Building the Kantorovich potential of four electrons on 11 sites of a triangular lattice

A finite lattice model has four electrons, at most one per site. Along two unit vectors at 60°, the sites are A (4,0), B (1,1), C (2,1), D (3,1), E (0,2), F (1,2), G (2,2), H (3,2), J (0,3), K (1,3), L (0,4):

        A
   B C D
  E F G H
   J K
    L

The Coulomb pair energy 60/r is rounded to w = 60, 35, 30, 23, 20, 17, 17, 15 at squared distances r² = 1, 3, 4, 7, 9, 12, 13, 16. The mean occupations are ρ = A 0.15, B 0.4, C 0.35, D 0.25, E 0.15, F 0.2, G 0.5, H 0.55, J 0.5, K 0.45, L 0.5. A plan is a mixture of configurations (lists of occupied sites) with these means, and V is the least mean repulsion of any plan. No quantum state with these occupations has less.

The pair energies are
   B  C  D  E  F  G  H  J  K  L
A 23 35 60 17 23 30 35 17 20 15
B    60 30 60 60 35 23 35 30 23
C       60 35 60 60 35 30 35 23
D          23 35 60 60 23 30 20
E             60 30 20 60 35 30
F                60 30 60 60 35
G                   60 35 60 30
H                      23 35 23
J                         60 60
K                            60

Given any potential u on the sites, call a configuration's repulsion minus its sum of u its net energy. If c is the lowest of the 330 net energies, averaging gives V ≥ c + Σ u_i ρ_i. Start from the Fermi–Amaldi potential, 3/4 of Σ_{j≠i} w_ij ρ_j, rounded: u = A 77, B 94, C 115, D 113, E 107, F 140, G 123, H 90, J 106, K 121, L 90. The lowest is DEFL, with c = 203 − 113 − 107 − 140 − 90 = −247, so V ≥ −247 + 425.15 = 178.15.

If every lowest configuration has at most k electrons in a set S, but ρ(S) > k, raising u on S by δ gains δ(ρ(S) − k), until a fuller configuration ties. Each step scans many sets for an S with a large gain. It lists the configurations that are lowest, then one that ties with them soonest and its present net energy.
1. S = BFGHJK has ρ = 2.6 but gets 1 from DEFL. CEHK has 2 there, at 195 − 115 − 107 − 90 − 121 = −238, so δ = 9. Now u = (77, 103, 115, 113, 107, 149, 132, 99, 115, 130, 90), c = −256, V ≥ 192.55.
2. S = GHJKL has ρ = 2.5 but gets at most 2 from CEHK, DEFK, DEFL. BHJK has 3 there, at 206 − 103 − 99 − 115 − 130 = −241, so δ = 15. Now u = (77, 103, 115, 113, 107, 149, 147, 114, 130, 145, 105), c = −286, V ≥ 200.05.
3. S = BCL has ρ = 1.25 but gets 1 from BHJK, CEHK, CHJK. BFHL has 2 there, at 194 − 103 − 149 − 114 − 105 = −277, so δ = 9. Now u = (77, 112, 124, 113, 107, 149, 147, 114, 130, 145, 114), c = −295, V ≥ 202.3.
4. S = BCDEFGJ has ρ = 2.35 but gets 2 from BFHL, BHJK, CEHK, CFHL, CHJK. BDJK has 3 there, at 208 − 112 − 113 − 130 − 145 = −292, so δ = 3. Now u = (77, 115, 127, 116, 110, 152, 150, 114, 133, 145, 114), c = −301, V ≥ 203.35.
5. S = DGHKL has ρ = 2.25 but gets 2 from BDJK, BFHL, BGHJ, BHJK, CEHK, CFHL, CHJK. BGHL has 3 there, at 194 − 115 − 150 − 114 − 114 = −299, so δ = 2. Now u = (77, 115, 127, 118, 110, 152, 152, 116, 133, 147, 116), c = −305, V ≥ 203.85.
6. S = ACDEGJL has ρ = 2.4 but gets at most 2 from BDJK, BFHL, BGHJ, BGHL, BHJK, CEHK, CFHL, CHJK. ABGL has 3 there, at 156 − 77 − 115 − 152 − 116 = −304, so δ = 1. Now u = (78, 115, 128, 119, 111, 152, 153, 116, 134, 147, 117), c = −307, V ≥ 204.25.
7. S = BCEFGJKL has ρ = 3.05 but gets 3 from ABGL, AEGL, AFGL, BDJK, BGHJ, BGHL, CEHK, CFHL, CHJK, DEGL. BGJL has 4 there, at 218 − 115 − 153 − 134 − 117 = −301, so δ = 6. Now u = (78, 121, 134, 119, 117, 158, 159, 116, 140, 153, 123), c = −325, V ≥ 204.55.

The lowest configurations can now be mixed into ρ, and such a plan attains the bound:
probability | configuration | repulsion | sum of u
0.25 | CHJK | 35 + 30 + 35 + 23 + 35 + 60 = 218 | 543
0.15 | AFGL | 23 + 30 + 15 + 60 + 35 + 30 = 193 | 518
0.15 | BDJK | 30 + 35 + 30 + 23 + 30 + 60 = 208 | 533
0.15 | BGHL | 35 + 23 + 23 + 60 + 30 + 23 = 194 | 519
0.1 | DEGL | 23 + 60 + 20 + 30 + 30 + 30 = 193 | 518
0.05 | BGHJ | 35 + 23 + 35 + 60 + 35 + 23 = 211 | 536
0.05 | BGJL | 35 + 35 + 23 + 35 + 30 + 60 = 218 | 543
0.05 | CEHK | 35 + 35 + 35 + 20 + 35 + 35 = 195 | 520
0.05 | CFHL | 60 + 35 + 23 + 30 + 35 + 23 = 206 | 531
Hence V = 0.25·218 + 0.15·193 + 0.15·208 + 0.15·194 + 0.1·193 + 0.05·211 + 0.05·218 + 0.05·195 + 0.05·206 = 204.55, which is 78.74 below the mean field, Σ_{i<j} w_ij ρ_i ρ_j ≈ 283.29. Relative to that 78.74, the gap was 34% initially, 5.7% after step 2, 1.5% after step 4 and 0.38% after step 6.